Stability against breakup of charges (+4, −1, −1, −2) of masses (2, 1, 1, 1) in a plane

Four point charges move in a continuous plane, with H = Σ pᵢ²/2mᵢ + Σᵢ<ⱼ qᵢqⱼ/rᵢⱼ and ħ = 1. Particles 1 to 4 have charges +4, −1, −1, −2 and masses 2, 1, 1, 1. E is the bottom of the spectrum, at zero total momentum, with identical particles symmetric in space. Labels such as 12 name groups of particles. Is there a bound state, and by how much?

All bounds are rounded outwards (lower ones down, upper ones up). Percentages come from the printed numbers and, except the first trial function's, are rounded down.

By the HVZ theorem the continuum starts at the lowest breakup into two fragments. A trial energy proves binding only against lower bounds on those. A fragment with no attraction counts as 0, and a pair with attraction −g/r and ν = 1/mᵢ + 1/mⱼ has −2g²/ν. Triples are bounded below by a verified local energy (Barta) or by their pairs. Upper bounds come from Gaussians or from their own breakups. Rounded outwards:
12, 13: g = 4, ν = 1.5, energy [−21.334, −21.333]
14: g = 8, ν = 1.5, energy [−85.334, −85.333]
123: [−37.237, −37.153], at least 74% below its pair 12
124, 134: [−93.186, −92.875], at least 8.8% below its pair 14

The breakups, up to symmetry, are:
fragments | their charges | energy
124 + 3 | +1, −1 | [−93.186, −92.875]
14 + 23 | +2, −2 | [−85.334, −85.333]
123 + 4 | +2, −2 | [−37.237, −37.153]
12 + 34 | +3, −3 | [−21.334, −21.333]
234 + 1 | −4, +4 | 0
The lowest is 124 + 3. If the lowest breakup has oppositely charged fragments, their 1/r tail binds them. Here every breakup is of that type. So the system is bound whatever a trial function gives.

A first trial function is exp(−Σ aᵢⱼrᵢⱼ²), with a₁₂ = a₁₃ = 2.2, a₁₄ = 44 and the rest zero. Its kinetic energy is Σaν ≈ (2 × 2.2 × 1.5 + 44 × 1.5) ≈ 72.6. Each ⟨1/r⟩ is √(2π/Ω), where Ω is the pair's resistance in a network of conductances aᵢⱼ: Ω₁₂ = Ω₁₃ = 0.4545, Ω₁₄ = 0.02273, Ω₂₃ = 0.9091, Ω₂₄ = Ω₃₄ = 0.4773. The potential energy is −8 × 3.718 − 8 × 16.63 + 2.629 + 4 × 3.628 ≈ −145.6. The total, about −73.0, is 22% short of −93.186.

Sums of such Gaussians, symmetrized and with every aᵢⱼ locally optimized as a random search adds terms, under a growing cap on their widths, give in ball arithmetic the upper bounds U. Margins are relative, and rounded down.
Gaussians | U | margin below −93.186 | below −92.875 (no proof) | seconds
1 | −74.7 | −19.9% | −19.6% | 0.03
3 | −91.9 | −1.39% | −1.05% | 0.09
8 | −95.8 | 2.80% | 3.14% | 0.3
20 | −96.569 | 3.63% | 3.97% | 1
60 | −96.716 | 3.78% | 4.13% | 2.6
200 | −96.726 | 3.79% | 4.14% | 10

U first passes −93.186 with eight Gaussians. The system is bound, by at least 3.54. A separate splitting of H into triples gives E ≥ −98.10, so the binding energy is at most 5.23.

In the last trial state (⟨1/r⟩ is rounded so as to raise the energy, and ⟨r⟩ is uncertified):
pairs | qᵢqⱼ | ⟨1/r⟩ | ⟨r⟩ | ⟨r⟩ of the pair alone
12, 13 | −4 | 6.4737 | 0.342 | 0.188
14 | −8 | 20.798 | 0.0974 | 0.0938
23 | +1 | 3.3873 | 0.504 | –
24, 34 | +2 | 5.3338 | 0.357 | –